Ising tetrahedron of four spins with a mode that stretches one bond and shortens another

With Pauli matrices X, Y, Z, and no cut-off on the quanta, whose energy is the unit,
H = h + a†a + gV(a + a†), g = 1,
h = 0.5(X₁ + X₂ + X₃ + X₄) + 0.5(Z₁Z₂ + Z₁Z₃ + Z₁Z₄ + Z₂Z₃ + Z₂Z₄ + Z₃Z₄),
V = Z₂Z₃ − Z₂Z₄.
Enclose the lowest energy E.

Bounds are rounded outwards (lower ones down, upper ones up). Gaps come from the printed numbers.

h has the lowest level −2.372. With |A|² = A†A, dropping |a + gV|² leaves h − V² ≥ −5.817, where
V² = 2 − 2Z₃Z₄.
The bound ignores the commutators
C = [h, V] = −i(Y₂Z₃ + Z₂Y₃ − Y₂Z₄ − Z₂Y₄),
D = [V, C] = −4X₂ − 2(X₃ + X₄) + 4X₂Z₃Z₄,
C†C = 4 + 2(X₂X₃ + X₂X₄ − Y₃Y₄ − Z₃Z₄).

Eigenstates have ⟨[H, Va]⟩ = ⟨(C − V)a − gV²⟩ = 0. Adding cg times this and its adjoint turns the square into |a + g(1 − c)V − gcC|², and leaves h − g²[(1 + c²)V² − c(1 − c)D + c²C†C]. Its lowest level, a lower bound on E for any c, is at least −5.659 at c = 0.02, −5.587 at 0.03, −5.459 at 0.05, −5.524 at 0.1 and −5.906 at 0.15 (near the best of eleven values tried, 10 ms in all). For c = 0.05 the operator is
h − 1.0025V² + 0.0475D − 0.0025C†C = −2.015 + 0.5X₁ + 0.31X₂ + 0.405(X₃ + X₄) + 0.5(Z₁Z₂ + Z₁Z₃ + Z₁Z₄ + Z₂Z₃ + Z₂Z₄) − 0.005(X₂X₃ + X₂X₄ − Y₃Y₄) + 2.51Z₃Z₄ + 0.19X₂Z₃Z₄.

The adiabatic bound works with the coordinate q = (a + a†)/2 instead. The zero-point energy of an oscillator of frequency κ gives a†a ≥ (1 − κ²)q² − (1 − κ)/2, and what is left can be minimized at each q. The lowest level of h + 2qV is concave in q, so it lies above its chords, and its slope is at most 4 in size. At q = 0, ±0.4, …, ±2.4 it is at least −2.373, −3.157, −4.591, −6.132, −7.702, −9.283, −10.871. With κ = 0.05 the worst piece is −1.378 − 3.9525q + 0.9975q² − 0.475, at q ≈ 1.981, so E ≥ −5.769. A finer and wider grid gives −5.769 at κ = 0.05, and a coherent state at q = 2 gives E ≤ −5.282.

Ritz gives −3.218 with 1 quantum, −3.866 with 2, −4.699 with 4, −5.231 with 8 and −5.2885240 with 16. From below, E ≥ x if every 16×16 pivot Fₙ = h + n − x − (n + 1)g²VFₙ₊₁⁻¹V is positive, where a completed square shows Fₙ ≥ n/2 for large n. With that and Ritz at 35 quanta, E is in [−5.2885335, −5.2885334] (80 ms). Relative to the shift from h's level (≈ 2.92) the gaps are 18% (square), 5.8% (commutator) and 16% (adiabatic).

uncertified means | h | V² | D | C†C
lowest level at c = 0 | −1.97 | 3.84 | 8.43 | 5.39
at c = 0.05 | −1.91 | 3.88 | 7.46 | 5.12
Ritz state, with ⟨a†a⟩ ≈ 3.9 | −1.37 | 3.96 | 1.09 | 6.27

As g varies, with the lower bounds on the left:
g | square | commutator (c) | adiabatic (κ) | E | coherent state
0.25 | −2.530 | −2.471 (0.25) | −2.475 (0.8) | [−2.435, −2.434] | −2.372
0.5 | −3.085 | −2.835 (0.25) | −2.936 (0.3) | [−2.710, −2.709] | −2.516
0.75 | −4.170 | −3.736 (0.15) | −4.063 (0.1) | [−3.622, −3.621] | −3.591
1 | −5.817 | −5.459 (0.05) | −5.769 (0.05) | [−5.289, −5.288] | −5.282
1.5 | −10.718 | −10.293 (0.03) | −10.739 (0.05) | [−10.243, −10.242] | −10.241
2 | −17.677 | −17.342 (0.02) | −17.727 (0) | [−17.227, −17.226] | −17.226